Zero-range trimers of three nucleons of total spin and isospin 1/2

Three nucleons of total spin and isospin 1/2 are at rest in the continuum, with orbital angular momentum L = 0. Units are MeV and fm, with ħ²/2m = 20.74. The spin-singlet and spin-triplet pairs have zero-range s-wave forces, which act only while the third particle's wave number q is below Λ = 0.8. The scattering length is a₁ = −5, −10, −23.7, ∞, 20 or 6 for the first, with a₂ = 20. Enclose the trimers' energies E = −B.

Bounds and ranges are rounded outwards (lower ends down, upper ends up), with λ and each entry of Schur's maximum rounded up. Percentage excesses come from the printed bounds.

Counting levels. Below the dimer threshold, the number of levels under −B equals the number of eigenvalues above 1 of the Skorniakov–Ter-Martirosian kernel K(q, q′) on 0 < q < Λ (Birman–Schwinger). With k = ħ²/2m, a pair ij and its spectator l have kinetic energy κp² + νq², where κ = kᵢ + kⱼ and ν = kₗ + kᵢkⱼ/κ, and d(q) is the pair's inverse scattering amplitude. Passing a particle k from a pair κ to a pair κ′ contributes w/(π sin φ) times the Legendre function Q₀(z) = artanh(1/z), where sin φ = k/√(κκ′) and w counts the spin-weighted exchanges:
spin-singlet has κ = 41.48 and ν = 31.11, so d₁(q) = √(0.75q² + 0.02411B) − 1/a₁;
spin-triplet has κ = 41.48 and ν = 31.11, so d₂(q) = √(0.75q² + 0.02411B) − 1/a₂;
w = 1/2 and sin φ ≈ 0.5000 give K₁₁ ≈ 0.3183 Q₀[(41.48q² + 41.48q′² + B)/(41.48qq′)]/√(d₁(q) d₁(q′));
w = 3/2 and sin φ ≈ 0.5000 give K₁₂ ≈ 0.9549 Q₀[(41.48q² + 41.48q′² + B)/(41.48qq′)]/√(d₁(q) d₂(q′));
w = 1/2 and sin φ ≈ 0.5000 give K₂₂ ≈ 0.3183 Q₀[(41.48q² + 41.48q′² + B)/(41.48qq′)]/√(d₂(q) d₂(q′)).
K is symmetric. These decimals are rounded, and everything is calculated from the unrounded κ, ν and sin φ.

Scale invariance. At B = 1/a = 0 and without the cut-off, each block multiplies q^(is − 1/2) by 2w sinh(φs)/[s sin 2φ cosh(πs/2)]. At s = 0 these form the matrix [0.6046, 1.8138; 1.8138, 0.6046], whose top eigenvalue is at most λ = 2.419. It falls to 1 at s₀ ∈ [1.00623, 1.00624], so when every a is infinite there is an Efimov tower, with energy ratios tending to exp(2π/s₀) ≈ 515. Since Q₀ is positive and falls as B grows, Schur's test rules out levels below −B if d(q) ≥ λq√(ν/κ) for all q < Λ. Take a₁ = −23.7, where the threshold is at B ≈ 0.1037. The worst q is Λ, so B ≤ max of κ(λΛ√(ν/κ) + 1/a)² − νΛ², that is of 90.9 and 104.

Sharper tests. A trace of K² or K⁴ below 1 also excludes levels. For two-sided bounds, K is interpolated at n Gauss points on each of about 5 panels (more at shallower depths). Analyticity bounds the error in the Hilbert–Schmidt norm by a δ ∝ 3⁻ⁿ, and no eigenvalue moves by more. For the lowest level:
test | B ≥ | B ≤ | its excess over the best lower bound | time
Schur's test | – | 104 | 10773% | <0.01 s
tr K² < 1 | – | 1.49 | 56% | 0.05 s
tr K⁴ < 1 | – | 1.02 | 6.6% | 0.06 s
n = 7, δ ≈ 0.076 | 0.45 | 1.4 | 46% | 0.1 s
n = 10, δ ≈ 0.0028 | 0.943 | 0.970 | 1.4% | 0.08 s
n = 14, δ ≈ 3.5×10⁻⁵ | 0.95632 | 0.95666 | 0.018% | 0.1 s
n = 19, δ ≈ 1.4×10⁻⁷ | 0.9564900 | 0.9564933 | 0.00035% | 0.1 s
At that level K's largest eigenvalues in size are about 1.000, −0.496, 0.193, −0.095 and 0.037; all but the 1 are slack in the traces. The leading eigenvector is 47% spin-singlet and 53% spin-triplet. As the depth below threshold shrinks, the three highest eigenvalues rise (uncertified; the trace runs over all, unrounded):
depth | first | second | third | tr K²
90 | 0.0482 | 0.00021 | 1.2×10⁻⁶ | 0.002900
9 | 0.3982 | 0.0239 | 0.00159 | 0.1988
0.9 | 0.9874 | 0.1872 | 0.0350 | 1.260
0.09 | 1.428 | 0.4387 | 0.1215 | 2.772
0.009 | 1.687 | 0.6171 | 0.1902 | 3.944
9×10⁻⁵ | 1.864 | 0.7284 | 0.2299 | 4.796

The spectrum, with n = 19 (14 for the last column) and up to five levels. Depths are measured from the threshold.
a₁ | threshold B | depths of the levels | any other is shallower than
−5 | 0.1037 | [0.3458, 0.3459] | 1×10⁻⁵
−10 | 0.1037 | [0.6169, 0.6170] | 1×10⁻⁵
−23.7 | 0.1037 | [0.8527, 0.8528] | 1×10⁻⁵
∞ | 0.1037 | [1.073, 1.074] | 1×10⁻⁵
20 | 0.1037 | [1.401, 1.402]; [0.005578, 0.005580] | 1×10⁻⁵
6 | 1.152 | [1.482, 1.483] | 0.0001